Bounds on the spin states of a dimer of edge-sharing t₂g ions with 10 electrons

The cluster has six orbitals and 10 electrons, with model parameters in eV:
- ion A: orbitals xz, yz and xy at ε = 0, with xz and yz raised by 0.5; U = 1.5, J = 0.3
- ion B: orbitals xz, yz and xy at ε = −2, with xz and yz raised by 0.5; U = 1.5, J = 0.3
Each atom has Σ εᵢnᵢ + U Σ nᵢ↑nᵢ↓, plus Kanamori's (U − 5J/2)nᵢnⱼ − 2J Sᵢ·Sⱼ + J(c†ᵢ↑c†ᵢ↓cⱼ↓cⱼ↑ + h.c.) for each pair of its orbitals. The hopping −t Σσ (c†ᵢσ cⱼσ + h.c.) has t = 0.8 for A(xy)–B(xy); t = −0.2 for A(xz)–B(yz) and A(yz)–B(xz).

E(S) is this finite model's lowest energy with total spin S, measured from 9.6 eV, the rounded minimum without hopping. Which spin is lowest, and how much of the Hilbert space does a proof need?

Bounds are rounded outwards (lower ones down, upper ones up, after a tiny safety margin that can shift even round values). Unless stated otherwise, differences and percentages come from the printed numbers, and those marked ≤ are rounded up.

Write n(s) for an atom with n electrons and spin s. The atomic multiplets used below are
- A: 4(1) at 6.1; 4(0) at 6.7; 5(1/2) at 10.5; 6(0) at 15.5
- B: 4(1) at −1.9; 4(0) at −1.3; 5(1/2) at 0.5; 6(0) at 3.5

Sort the states of spin S into classes by the multiplet on each atom. If a state's parts have lengths xₖ, then ⟨H⟩ ≥ Σ fₖxₖ² − 2Σ τₖₗxₖxₗ, where fₖ is class k's atomic energy and τₖₗ, for l < k, is the norm of the hopping between two classes. So this comparison matrix's lowest eigenvalue bounds E(S) from below. H also conserves the parity of the electron count in each of {A(xz), B(yz)}, {A(yz), B(xz)} and {A(xy), B(xy)}, so each parity sector can have its own matrix, and E(S) is at least the least of their bounds. Numerically a lowest state lies in (odd, odd, even) for S = 0 and 1. There the matrix has three classes for S = 0 and three classes for S = 1.

class | A B | f | τ to earlier rows, S = 0 | τ to earlier rows, S = 1 | x² at the bound, S = 1 | true weight
1 | 4(1) 6(0) | 0 | no such state | – | 0.963 | 0.963
2 | 4(0) 6(0) | 0.6 | – | no such state | – | –
3 | 5(1/2) 5(1/2) | 1.4 | 0.283 to 2 | 0.283 to 1 | 0.037 | 0.037
4 | 6(0) 4(1) | 4 | no such state | 0.283 to 3 | 0.0002 | 0.0002
5 | 6(0) 4(0) | 4.6 | 0.283 to 3 | no such state | – | –

With their entries unrounded, the matrices' lowest eigenvalues are at least 0.5082 and −0.0558. Next, keep all states below a cut in f. Alone they give an upper bound. Keeping their coupling to the rest, whose own block is replaced by floors from its comparison matrix, gives a lower bound. For S = 1 the cuts keep 3, 12 and 15 of 15 states. The last row is a verified diagonalization, and the others took 0.08 s in all.

method | E(0) | E(1)
classes by charge alone | ≥ −0.294 | ≥ −0.411
classes by multiplet | ≥ 0.460 | ≥ −0.056
classes by multiplet and parity | ≥ 0.460 | ≥ −0.056
cut at 1 eV | [0.460, 0.601] | [−0.056, 0.001]
cut at 3 eV | [0.508, 0.511] | [−0.056, −0.054]
cut at 6 eV | [0.508, 0.509] | [−0.056, −0.055]
all states | [0.5082, 0.5083] | [−0.0558, −0.0557]

For S = 1 the multiplet bound in the sector shown is tight to 10⁻⁶ eV before rounding. The ground state is a triplet, and the singlet is 563.9 to 564.1 meV higher. Given its upper bound, the rows down to classes by multiplet already exclude the other spin shown.

With every hopping scaled, the bound by multiplet and parity and a numerical eigenvector give these brackets.

factor | E(0) | E(1) | width/|E(1)|
0.25 | [0.59369, 0.59379] | [−0.00357, −0.00356] | –
0.5 | [0.5739, 0.5756] | [−0.01420, −0.01419] | ≤0.08%
1.5 | [−0.013, 0.105] | [−0.24225, −0.24224] | ≤0.01%
2 | [−0.689, −0.569] | [−0.63550, −0.63549] | ≤0.01%